From D towards DQG, one inequality at a time: 1,1-diborylethylene (C₂H₆B₂) with its H1–C1–C2–B1 dihedral at 140°, (6e, 6o)

The model geometry is Cs, with these bond lengths in Å: C1–C2 1.34; B1–C2 1.56; B2–C2 1.54; C1–H1 1.08; C1–H2 1.08; B1–H3 1.17; B1–H4 1.17; B2–H5, B2–H6 1.17. Angles: B1–C2–C1 119°, B2–C2–C1 127°, H1–C1–C2 122°, H2–C1–C2 122°, H3–B1–C2 121°, H4–B1–C2 119°, H5–B2–C2 120°. Dihedrals: H5–B2–C2–C1 92°, B1–C2–C1–H1 180°, B2–C2–C1–H1 0°, H2–C1–C2–B1 0°, H3–B1–C2–C1 180°, H4–B1–C2–C1 0°. From there the two halves turn rigidly about C1–C2, until the dihedral H1–C1–C2–B1 is 140°. H is the Coulomb Hamiltonian of 6 electrons in the 6 natural orbitals of a singlet CASSCF/6-31G solution, with 11 inner orbitals kept full. This finite model is defined by its integrals in double precision, and its lower bounds say nothing about the continuum.

Orbitals (main atomic weights):
1: σ(C1–C2); C2 2p 34%, C1 2s 25%, C1 2p 23%
2: σ(C1–H1); C1 2p 51%, H1 1s 36%
3: π(C1–C2); C1 2p 46%, C2 2p 45%
4: π*(C1–C2); C1 2p 54%, C2 2p 40%
5: σ*(C1–H1); H1 1s 44%, C1 2s 30%
6: σ*(C1–C2); C1 2p 39%, C2 2p 22%, C2 2s 19%

The determinant Φ with occupations |222000⟩ lies at −128.4547 hartree. E is H's lowest singlet eigenvalue, in millihartree (mEh) from there, and −E will be called the correlation energy. Starting from the D lower bound, how much does each short violated inequality of type Q or G buy?

Energy bounds are rounded outwards (lower ones down, upper ones up). The gaps and percentages that follow come from the printed numbers.

⟨H⟩ is linear in the one- and two-electron density matrices (the moments), so its minimum under conditions that every state obeys is a lower bound, here certified in interval arithmetic. The minimizing moments are called the optimum. With annihilators a, occupations n = a†a and their total N, ⟨B†B⟩ ≥ 0 for any linear combination B of monomials aa (D), a†a† (Q) or a†a (G). The moments are spin-invariant, and obey the sum rules ⟨X(N − 6)⟩ = ⟨XS_z⟩ = 0 for X = 1 or a†a.

Full CI (175 singlet functions) gives a state Ψ with the leading weights |222000⟩ 0.936, |220200⟩ 0.039, |121101⟩ 0.0040, |202020⟩ 0.0038, |211101⟩ 0.0033, |121110⟩ 0.0033 and occupations 1.983, 1.979, 1.909, 0.092, 0.020, 0.017. Ψ proves E ≤ −76.93 and is numerically exact, so a lower bound's gap to that is its own slack. D gives E ≥ −2093.6, a gap of 2621% of the correlation energy, and DQG gives E ≥ −82.42 (7.1%, in 0.3 s). Each step below finds a few monomials that expose a violation in the last optimum, imposes the condition on all their combinations (a small block of its matrix), and minimizes again. Progress is given as a share of the way from D to DQG. Moments are uncertified, and those of the D optimum include the occupations 2.878, 2.955, 0.010, 0.009, 0.075, 0.074.

Step 1. The optimum violates Q on orbitals 1 [σ(C1–C2)] and 2 [σ(C1–H1)]. Take B₁ = a†₂↑a†₂↓ and B₂ = a†₁↑a†₁↓.
rounded mean of | Ψ | D
B₁†B₁ = (1−n₂↑)(1−n₂↓) = 1 − n₂↑ − n₂↓ + n₂↑n₂↓ | 0.007 | −0.089
B₂†B₂ = (1−n₁↑)(1−n₁↓) = 1 − n₁↑ − n₁↓ + n₁↑n₁↓ | 0.003 | −0.102
B₁†B₂ = a₂↓a₂↑a†₁↑a†₁↓ = a†₁↑a†₁↓a₂↓a₂↑ | 0.002 | −1.820
The last column's −0.102 for B₂ is already impossible, and the cross term makes it worse. For B = B₁ + B₂, ⟨B†B⟩ = −0.089 − 0.102 − 2×1.820 = −3.831, against 0.014 in Ψ. Then E ≥ −1569.1, up by 524.5, and 26% of the way.

Step 2. The optimum violates G on orbitals 1 [σ(C1–C2)] and 2 [σ(C1–H1)]. For B = a†₂↑a₁↑, B†B = n₁↑(1−n₂↑) = n₁↑ − n₁↑n₂↑ has the mean 0.010 in Ψ, but −1.349 in that optimum. Then E ≥ −1272.6, up by 296.5, and 41% of the way.

Step 3. The optimum violates G on orbitals 1 [σ(C1–C2)] and 3 [π(C1–C2)]. Take B₁ = a†₃↑a₁↓ and B₂ = a†₁↑a₃↓.
rounded mean of | Ψ | after step 2
B₁†B₁ = n₁↓(1−n₃↑) = n₁↓ − n₁↓n₃↑ | 0.042 | 0.410
B₂†B₂ = (1−n₁↑)n₃↓ = n₃↓ − n₁↑n₃↓ | 0.005 | −0.113
B₁†B₂ = a†₁↓a₃↑a†₁↑a₃↓ = −a†₁↑a†₁↓a₃↓a₃↑ | −0.004 | 1.223
The last column's −0.113 for B₂ is already impossible, and the cross term makes it worse. For B = B₁ − B₂, ⟨B†B⟩ = 0.410 − 0.113 − 2×1.223 = −2.149, against 0.055 in Ψ. Then E ≥ −1202.5, up by 70.1, and 44% of the way.

Step 4. The optimum violates G on orbital 1 [σ(C1–C2)]. For B = a†₁↑a₁↓, B†B = (1−n₁↑)n₁↓ = n₁↓ − n₁↑n₁↓ has the mean 0.005 in Ψ, but −0.639 in that optimum. Then E ≥ −1155.3, up by 47.2, and 47% of the way.

Step 5. The optimum violates G on orbitals 1 [σ(C1–C2)], 2 [σ(C1–H1)] and 3 [π(C1–C2)]. Take B₁ = a†₁↑a₃↓ and B₂ = a†₂↑a₃↓.
rounded mean of | Ψ | after step 4
B₁†B₁ = (1−n₁↑)n₃↓ = n₃↓ − n₁↑n₃↓ | 0.005 | 0.005
B₂†B₂ = (1−n₂↑)n₃↓ = n₃↓ − n₂↑n₃↓ | 0.008 | −0.206
B₁†B₂ = −n₃↓a†₂↑a₁↑ | 0.001 | −0.703
The last column's −0.206 for B₂ is already impossible, and the cross term makes it worse. For B = B₁ + B₂, ⟨B†B⟩ = 0.005 − 0.206 − 2×0.703 = −1.607, against 0.015 in Ψ. Then E ≥ −1040.8, up by 114.5, and 52% of the way.

Step 6. The optimum violates G on orbitals 1 [σ(C1–C2)] and 2 [σ(C1–H1)]. Take B₁ = a†₂↑a₂↓ and B₂ = a†₂↑a₁↓.
rounded mean of | Ψ | after step 5
B₁†B₁ = (1−n₂↑)n₂↓ = n₂↓ − n₂↑n₂↓ | 0.004 | 0.065
B₂†B₂ = n₁↓(1−n₂↑) = n₁↓ − n₁↓n₂↑ | 0.009 | −0.105
B₁†B₂ = (1 − n₂↑)a†₂↓a₁↓ | −0.002 | 0.673
The last column's −0.105 for B₂ is already impossible, and the cross term makes it worse. For B = B₁ − B₂, ⟨B†B⟩ = 0.065 − 0.105 − 2×0.673 = −1.386, against 0.017 in Ψ. Then E ≥ −911.8, up by 129.0, and 59% of the way.

Step 7. The optimum violates G on orbitals 2 [σ(C1–H1)] and 3 [π(C1–C2)]. Take B₁ = a†₂↑a₃↓ and B₂ = a†₃↑a₂↓.
rounded mean of | Ψ | after step 6
B₁†B₁ = (1−n₂↑)n₃↓ = n₃↓ − n₂↑n₃↓ | 0.008 | 0.011
B₂†B₂ = n₂↓(1−n₃↑) = n₂↓ − n₂↓n₃↑ | 0.044 | −0.005
B₁†B₂ = a†₃↓a₂↑a†₃↑a₂↓ = −a†₃↑a†₃↓a₂↓a₂↑ | −0.003 | 0.505
The last column's −0.005 for B₂ is already impossible, and the cross term makes it worse. For B = B₁ − B₂, ⟨B†B⟩ = 0.011 − 0.005 − 2×0.505 = −1.004, against 0.058 in Ψ. Then E ≥ −894.9, up by 16.9, and 60% of the way.

Step 8. The optimum violates G on orbitals 1 [σ(C1–C2)], 2 [σ(C1–H1)], 3 [π(C1–C2)] and 4 [π*(C1–C2)]. Take B₁ = a†₃↑a₄↑ and B₂ = a†₂↑a₁↑.
rounded mean of | Ψ | after step 7
B₁†B₁ = (1−n₃↑)n₄↑ = n₄↑ − n₃↑n₄↑ | 0.044 | 0.030
B₂†B₂ = n₁↑(1−n₂↑) = n₁↑ − n₁↑n₂↑ | 0.010 | 0.000
B₁†B₂ = a†₄↑a₃↑a†₂↑a₁↑ = a†₂↑a†₄↑a₃↑a₁↑ | 0.000 | 0.540
In the last column B₂ has a mean square of about zero, which by Cauchy–Schwarz leaves no room for such a cross term. For B = B₁ − B₂, ⟨B†B⟩ = 0.030 + 0.000 − 2×0.540 = −1.050, against 0.054 in Ψ. Then E ≥ −844.8, up by 50.1, and 62% of the way.

Step 9. The optimum violates G on orbitals 1 [σ(C1–C2)], 2 [σ(C1–H1)], 3 [π(C1–C2)] and 4 [π*(C1–C2)]. Take B₁ = a†₃↓a₄↓ and B₂ = a†₁↑a₂↑.
rounded mean of | Ψ | after step 8
B₁†B₁ = (1−n₃↓)n₄↓ = n₄↓ − n₃↓n₄↓ | 0.044 | 0.212
B₂†B₂ = (1−n₁↑)n₂↑ = n₂↑ − n₁↑n₂↑ | 0.008 | −0.091
B₁†B₂ = a†₄↓a₃↓a†₁↑a₂↑ = a†₁↑a†₄↓a₃↓a₂↑ | 0.000 | 0.527
The last column's −0.091 for B₂ is already impossible, and the cross term makes it worse. For B = B₁ − B₂, ⟨B†B⟩ = 0.212 − 0.091 − 2×0.527 = −0.933, against 0.052 in Ψ. Then E ≥ −792.3, up by 52.5, and 65% of the way.

Step 10. The optimum violates G on orbitals 1 [σ(C1–C2)], 2 [σ(C1–H1)] and 3 [π(C1–C2)]. Take B₁ = a†₁↑a₂↑ and B₂ = a†₃↓a₁↓.
rounded mean of | Ψ | after step 9
B₁†B₁ = (1−n₁↑)n₂↑ = n₂↑ − n₁↑n₂↑ | 0.008 | 0.072
B₂†B₂ = n₁↓(1−n₃↓) = n₁↓ − n₁↓n₃↓ | 0.045 | −0.099
B₁†B₂ = a†₂↑a₁↑a†₃↓a₁↓ = a†₂↑a†₃↓a₁↓a₁↑ | 0.000 | −0.582
The last column's −0.099 for B₂ is already impossible, and the cross term makes it worse. For B = B₁ + B₂, ⟨B†B⟩ = 0.072 − 0.099 − 2×0.582 = −1.191, against 0.053 in Ψ. Then E ≥ −768.3, up by 24.0, and 66% of the way.

Some later steps, taken in the same way:
step | type | the block's lowest eigenvalue | E ≥ | of the way | gap over −E
15 | G | −0.34 | −691.8 | 70% | 799%
20 | G | −0.25 | −639.3 | 72% | 731%
30 | G | −0.16 | −494.4 | 80% | 543%
40 | Q | −0.078 | −427.7 | 83% | 456%

At step 10, withdrawing the block of step 1, 2, 3, 4, 5, 6, 7, 8, 9 or 10 would cost 173.0, under 0.1, 29.5, 69.7, 48.1, 178.7, 19.2, 16.4, 65.1 or 24.0 mEh. After step 40, the whole matrices still have an eigenvalue of −0.41 in Q and −1.1 in G.